Density-matrix bounds for HNNS as the N2–S bond stretches, (5e, 5o)

The model geometry is planar Cs, with these bond lengths in Å: N1–N2 1.22; N2–S 1.58; N1–H 1.03. Angles: S–N2–N1 140°, H–N1–N2 109°. Dihedral: H–N1–N2–S 180°. From there N2–S is set to r = 1.58, 1.9, 2.3, 2.7, 3.2 and 4 Å, the pieces moving rigidly. At each point H is the Coulomb Hamiltonian of 5 electrons in the 5 natural orbitals of a ²A′ CASSCF/cc-pVDZ solution, with 13 inner orbitals (11 a′, 2 a″) kept full. This finite model is defined by its integrals in double precision, and its lower bounds say nothing about the continuum.

Orbitals at 1.58 Å (Cs labels; main atomic weights):
1 (a′): σ(N2–S); N2 2p 47%, S 3p 41%
2 (a″): π(N1–N2); N1 2p 52%, N2 2p 46%
3 (a′): in-plane π*(N2–S); S 3p 70%, N2 2p 21%
4 (a″): π*(N1–N2); N2 2p 47%, N1 2p 46%
5 (a′): σ*(N2–S); S 3p 43%, N2 2s 16%, N2 2p 16%, non-valence 15%

E(r) is H's lowest doublet eigenvalue, in millihartree (mEh) from −506.911 hartree. The correlation energy will mean its depth below Φ, the high-spin determinant of these orbitals with most weight in that state. How do the lower bounds hold up along this path, and what do they prove about its shape?

Energy bounds are rounded outwards (lower ones down, upper ones up). The gaps and percentages that follow come from the printed numbers, and are rounded up where marked ≤.

⟨H⟩ is linear in the one- and two-electron density matrices (the moments), so its minimum under conditions that every state obeys is a lower bound, here certified in interval arithmetic. The minimizing moments are called the optimum. With annihilators a, occupations n = a†a and their total N, ⟨B†B⟩ ≥ 0 for any linear combination B of monomials aa (D), a†a† (Q) or a†a (G). For aaa (T1) or a†aa (T2), the three-electron terms cancel in ⟨B†B + BB†⟩ ≥ 0. With S_z = S = 1/2, the sum rules are ⟨X(N↑ − 3)⟩ = ⟨X(N↓ − 2)⟩ = ⟨XS₊⟩ = 0 for X = 1 or a†a.

Full CI gives the trial state Ψ (²A′), which is numerically exact, so the gaps below are the lower bounds' own slack.
r | natural occupations | weight of Φ | correlation energy | E ≤
1.58 Å | 1.98 1.91 1.00 0.09 0.02 | 0.94 | 59.3 | −59.124
1.9 Å | 1.92 1.90 1.00 0.10 0.08 | 0.91 | 78.1 | −50.508
2.3 Å | 1.90 1.63 1.00 0.37 0.10 | 0.75 | 119 | −41.669
2.7 Å | 1.90 1.33 1.00 0.67 0.10 | 0.55 | 167 | −46.416
3.2 Å | 1.89 1.15 1.00 0.85 0.11 | 0.43 | 211 | −48.609
4 Å | 1.89 1.04 1.00 0.96 0.11 | 0.38 | 252 | −48.430
At 2.7 Å, 3.2 Å and 4 Å, Φ is a poor reference. It may lie well above the Hartree–Fock determinant, which would make the relative gaps there look smaller.

Lower bounds, with each gap as a share of the correlation energy:
r | DQ | DQG | DQG+T1 | DQG+T1+T2
1.58 Å | −126.4 (113%) | −61.023 (3.2%) | −59.313 (0.32%) | −59.157 (0.056%)
1.9 Å | −220.8 (218%) | −53.03 (3.2%) | −50.874 (0.47%) | −50.626 (0.15%)
2.3 Å | −395 (297%) | −44.19 (2.1%) | −41.971 (0.25%) | −41.727 (0.049%)
2.7 Å | −482 (261%) | −48.57 (1.3%) | −46.552 (0.081%) | −46.436 (0.012%)
3.2 Å | −547 (236%) | −50.469 (0.88%) | −48.644 (0.017%) | −48.614 (0.0024%)
4 Å | −610 (223%) | −50.145 (0.68%) | −48.434 (0.0016%) | −48.431 (≤ 0.00040%)
mean seconds | 0.05 | 0.09 | 0.2 | 0.7

Next is the DQG optimum, uncertified. An eigenvalue is the least value of a condition's mean square over B with coefficients of norm 1 (– if above −10⁻⁵).
r | DQG gap | largest difference from Ψ's occupations | T1 eigenvalue | T2 eigenvalue | gap closed by T1
1.58 Å | 1.899 | 0.0024 | −0.0028 | −0.0051 | 90%
1.9 Å | 2.522 | 0.0036 | −0.0065 | −0.011 | 85%
2.3 Å | 2.521 | 0.0051 | −0.016 | −0.023 | 88%
2.7 Å | 2.154 | 0.0084 | −0.025 | −0.033 | 94%
3.2 Å | 1.860 | 0.0077 | −0.030 | −0.038 | 98%
4 Å | 1.715 | 0.0081 | −0.032 | −0.039 | 99.8%

At 1.58 Å, Ψ has the leading weights |22100⟩ 0.944, |20120⟩ 0.041, |02102⟩ 0.0064 (digits are occupations of that point's natural orbitals, in order). The DQG optimum violates T1, for example on orbitals 1 [σ(N2–S)], 2 [π(N1–N2)], 4 [π*(N1–N2)] and 5 [σ*(N2–S)]. Take B₁ = a₅↓a₂↓a₂↑ and B₂ = a₄↓a₂↓a₁↑ (braces are anticommutators).
rounded mean of | Ψ | DQG
{B₁†, B₁} = n₂↑n₂↓n₅↓ + (1−n₂↑)(1−n₂↓)(1−n₅↓) = 1 − n₂↑ − n₂↓ − n₅↓ + n₂↑n₂↓ + n₂↑n₅↓ + n₂↓n₅↓ | 0.0486 | 0.0482
{B₂†, B₂} = n₁↑n₂↓n₄↓ + (1−n₁↑)(1−n₂↓)(1−n₄↓) | 0.0006 | 0.0001
{B₁†, B₂} = [n₂↓ + (1−n₂↓)]a†₂↑a†₅↓a₄↓a₁↑ = a†₂↑a†₅↓a₄↓a₁↑ | −0.0046 | −0.0075
In the last column the cross term's size exceeds the Cauchy–Schwarz limit √(0.0482×0.0001) = 0.0022. For B = B₁ + 5B₂, ⟨B†B + BB†⟩ = 0.0482 + 25×0.0001 − 10×0.0075 = −0.0243, against 0.0176 in Ψ. Alone, this 2×2 block gives E ≥ −60.928, closing 5.0% of the gap.

That optimum also violates T2, for example on orbitals 1 [σ(N2–S)], 2 [π(N1–N2)], 4 [π*(N1–N2)] and 5 [σ*(N2–S)]. Take B₁ = a†₅↓a₄↓a₄↑ and B₂ = a†₁↑a₄↑a₂↑.
rounded mean of | Ψ | DQG
{B₁†, B₁} = n₄↑n₄↓(1−n₅↓) + (1−n₄↑)(1−n₄↓)n₅↓ = n₅↓ + n₄↑n₄↓ − n₄↑n₅↓ − n₄↓n₅↓ | 0.0487 | 0.0484
{B₂†, B₂} = (1−n₁↑)n₂↑n₄↑ + n₁↑(1−n₂↑)(1−n₄↑) | 0.0007 | 0.0001
{B₁†, B₂} = −[n₄↑ + (1−n₄↑)]a†₁↑a†₄↓a₅↓a₂↑ = −a†₁↑a†₄↓a₅↓a₂↑ | 0.0046 | 0.0075
In the last column the cross term's size exceeds the Cauchy–Schwarz limit √(0.0484×0.0001) = 0.0022. For B = B₁ − 5B₂, ⟨B†B + BB†⟩ = 0.0484 + 25×0.0001 − 10×0.0075 = −0.0241, against 0.0202 in Ψ. Alone, this 2×2 block gives E ≥ −60.962, closing 3.2% of the gap.

At 2.3 Å, Ψ has the leading weights |22100⟩ 0.750, |20120⟩ 0.146, |21110⟩ 0.043. The DQG optimum violates T1, for example on orbitals 1 [π(N1–N2)], 2 [σ(N2–S)], 4 [σ*(N2–S)] and 5 [π*(N1–N2)]. Take B₁ = a₄↑a₁↓a₁↑ and B₂ = a₅↑a₂↑a₁↓.
rounded mean of | Ψ | DQG
{B₁†, B₁} = n₁↑n₁↓n₄↑ + (1−n₁↑)(1−n₁↓)(1−n₄↑) = 1 − n₁↑ − n₁↓ − n₄↑ + n₁↑n₁↓ + n₁↑n₄↑ + n₁↓n₄↑ | 0.228 | 0.226
{B₂†, B₂} = n₁↓n₂↑n₅↑ + (1−n₁↓)(1−n₂↑)(1−n₅↑) | 0.002 | −0.001
{B₁†, B₂} = −[n₁↓ + (1−n₁↓)]a†₁↑a†₄↑a₅↑a₂↑ = −a†₁↑a†₄↑a₅↑a₂↑ | 0.018 | 0.031
The last column's −0.001 for B₂ is already impossible, and the cross term makes it worse. For B = B₁ − 5B₂, ⟨B†B + BB†⟩ = 0.226 − 25×0.001 − 10×0.031 = −0.109, against 0.098 in Ψ. Alone, this 2×2 block gains next to nothing.

One point's lower bound and another's upper bound enclose E(4 Å) − E(1.58 Å), which the trial energies put at 10.694.
conditions | at least | at most | width over that
DQG | −50.145 − (−59.124) = 8.979 | −48.430 − (−61.023) = 12.593 | 34%
DQG+T1 | −48.434 − (−59.124) = 10.69 | −48.430 − (−59.313) = 10.883 | 1.8%
DQG+T1+T2 | −48.431 − (−59.124) = 10.693 | −48.430 − (−59.157) = 10.727 | 0.32%
DQG proves that 1.58 Å is the lowest of these points in this orbital space, whereas DQ cannot rule out 1.9 Å, 2.3 Å, 2.7 Å, 3.2 Å or 4 Å.